A moment bootstrap for the ionic Hubbard model on the simple cubic lattice at n = 4/3

Spin-½ electrons move on an infinite three-dimensional lattice with sites A and B in each cell. Each cell's bonds, with the far end's cell offset in brackets, are A–B, B–A(1,0,0), B–A(0,1,0), B–A(0,0,1), B–A(0,1,1), A–B(1,−1,−1). Each site has six bonds.

  H = −Σ_bonds t T_ij + Σ_sites [U d_i + ε n_i],

with T_ij = Σ_σ (c†_iσ c_jσ + h.c.), n_i = n_i↑ + n_i↓ and d_i = n_i↑ n_i↓. Here t = 1 and U = 4; ε = 3 on A; ε = −3 on B. There are n = 4/3 electrons per site, or 8/3 per cell, and e is the ground-state energy per site. Which families of operators raise the lower bound on e most?

Bounds on e are rounded outwards (lower ones down, upper ones up). Gaps and percentages come from the rounded bounds.

For any operators O_a, the matrix ⟨O_a† O_b⟩ is positive semidefinite. The expectation values (moments) of a ground state averaged over the symmetries of H obey this. So the least energy of all symmetric moments that do, and that have the given density, is a lower bound, which a sum of squares certifies. Sites are named by position, so B100 is site B of cell (1,0,0). The equations of motion
  [c↑(A111), H] = −[c↑(B011) + c↑(B100) + c↑(B101) + c↑(B110) + c↑(B111) + c↑(B200)] + 3 c↑(A111) + 4 n↓(A111) c↑(A111),
  [c↑(B100), H] = −[c↑(A011) + c↑(A100) + c↑(A101) + c↑(A110) + c↑(A111) + c↑(A200)] − 3 c↑(B100) + 4 n↓(B100) c↑(B100)
suggest which O to try.

Positive density matrices on single bonds, kept throughout, give e ≥ −2.7713. At that optimum the amplitudes g = ⟨c†_i↑ c_j↑⟩ around site A have Σg² = 6 × 0.3041² ≈ 0.555, above Pauli's limit ⟨n↑⟩(1 − ⟨n↑⟩) = 0.535 × 0.465 ≈ 0.249. Operators are taken from windows: those of radius 0 to 2, counted in bonds, around the sites A000 B000 hold 2, 12 and 38 sites. Taking as O every c_i and c†_i in the largest window gives −1.3040. That optimum has Σg² = 6 × 0.138² ≈ 0.114. The site is empty, spin up, spin down or doubly occupied with probabilities 0.0345, 0.4743, 0.4743 and 0.0169, for which Cauchy–Schwarz allows 0.4743(√0.0345 + √0.0169)² ≈ 0.047, so no state has these moments. Adding b_iσ = (2n_i,−σ − 1)c_iσ gives −1.0914. With windows of radius 0, 1 and 2 this bound is −2.7713, −1.1772 and −1.0914.

Upper bounds come from trial states. Uncorrelated sites, filled at random so as to minimize just the on-site terms, have energy 0. A Hartree–Fock state (local spins up to 0.34, a net spin of 0.17 per site) gives e ≤ −0.8758. Separate rods holding 2/3 of the bonds, in matrix-product states of bond dimension 50, give e ≤ −0.6449. A gap is the distance from a lower bound to −0.8758, relative to the energy 0.8758 gained over the uncorrelated sites.

Each round now tries every remaining family and keeps the best. One-site operators fill the window of radius 2, and the others that of radius 1, which has 15 bonds. Here a pair i, j is a bond; l is two bonds from i; ñ_i = n_i − 1; S is the spin. Adjoints and all spin components are included. The 4-site ρ is the density matrix of the sites A011 B011 B100 A111. A ground state also has ⟨[H, O]⟩ = 0, which is tried for number-conserving O of low degree whose equation needs no new moments. Trials above a size limit were skipped. Each entry is the rise of the rounded lower bound, in percent of the distance 0.2156 from −1.0914 to the upper bound, and 0 stands for anything under 0.05.
family | new moments at first | round 1 | round 2 | round 3 | round 4 | round 5
{n_i, n_i², S_i, c†_i c_j} | 203 | 0 | 0 | 0.1 | 0.6 | kept
{c_i c_i, c_i c_j} | 68 | 0 | 0 | 0 | 0 | 0
ñ_i c_j | 141 | 0.9 | 5.6 | 2.4 | kept | kept
S_i c_j | 168 | 14.6 | kept | kept | kept | kept
c†_i c_j c_j | 141 | 0.5 | 0.6 | 0.4 | 0.5 | not tried
S_i S_j | 31 | 0 | 0 | 0 | 0 | 0
S_i b_j | 168 | 2.2 | 1.2 | 1.0 | not tried | not tried
ñ_i b_j | 141 | 0.6 | 0.6 | 0.4 | 0.1 | not tried
ñ_i c_l | 334 | 0.4 | 0.3 | 0.3 | not tried | not tried
S_i c_l | 452 | 8.0 | 7.1 | kept | kept | kept
4-site ρ | 288 | 0.2 | 0.7 | 1.0 | 0.4 | 0.4
⟨[H, O]⟩ = 0 | 0 | 0.3 | 1.6 | 0.6 | 0.3 | 0.7
Once S_i c_j is in, the gain from ñ_i c_j grows from 0.9% to 5.6%. Once S_i c_j is in, the gain from ⟨[H, O]⟩ = 0 grows from 0.3% to 1.6%.

In the ladder each row adds to those above it. The last columns are some uncertified means at one optimum. Sums and limits use their unrounded values.
added | moments | largest matrix | seconds for this solve alone | lower bound | gap | d_i on A | n_i on A | d_i on B | n_i on B | T_ij | Σg² | its Cauchy–Schwarz limit
bonds only | 14 | 4 | <0.1 | −2.7713 | 216% | 0.211 | 1.070 | 0.623 | 1.597 | 1.216 | 0.555 | 0.226
c_i | 34 | 38 | <0.1 | −1.3040 | 49% | 0.017 | 0.982 | 0.686 | 1.684 | 0.552 | 0.114 | 0.047
b_i | 82 | 76 | 0.2 | −1.0914 | 25% | 0.051 | 0.910 | 0.762 | 1.757 | 0.482 | 0.087 | 0.147
S_i c_j | 250 | 106 | 0.6 | −1.0600 | 21% | 0.074 | 0.919 | 0.755 | 1.748 | 0.491 | 0.091 | 0.170
S_i c_l | 839 | 166 | 5 | −1.0448 | 19% | 0.076 | 0.915 | 0.759 | 1.752 | 0.487 | 0.089 | 0.175
ñ_i c_j | 1124 | 196 | 9 | −1.0396 | 19% | 0.078 | 0.915 | 0.760 | 1.752 | 0.486 | 0.089 | 0.177
{n_i, n_i², S_i, c†_i c_j} | 1284 | 196 | 10 | −1.0383 | 19% | 0.078 | 0.915 | 0.760 | 1.752 | 0.487 | 0.089 | 0.177
⟨[H, O]⟩ = 0 | 1284 | 196 | 9 | −1.0368 | 18% | 0.079 | 0.910 | 0.764 | 1.757 | 0.485 | 0.088 | 0.181

From the bound −1.0368 after round 5, leaving out c_i costs 0.1497; b_i costs 0.0380; S_i c_j costs 0.0271; S_i c_l costs 0.0094; ñ_i c_j costs 0.0041; {n_i, n_i², S_i, c†_i c_j} costs 0.0021; ⟨[H, O]⟩ = 0 costs 0.0015.

The gap 0.1610 of the best bound splits among the terms of H by the difference of their uncertified means:
term | coefficient per site | mean in the bound | in the best trial state | part of the gap
d_i on A | 2 | 0.0793 | 0.0740 | −0.011
n_i on A | 1.5 | 0.9099 | 0.8680 | −0.063
d_i on B | 2 | 0.7643 | 0.8088 | 0.089
n_i on B | −1.5 | 1.7568 | 1.7987 | −0.063
T_ij | −3 | 0.4846 | 0.4151 | 0.209

Result: −1.0368 ≤ e ≤ −0.8758, a gap of 18%.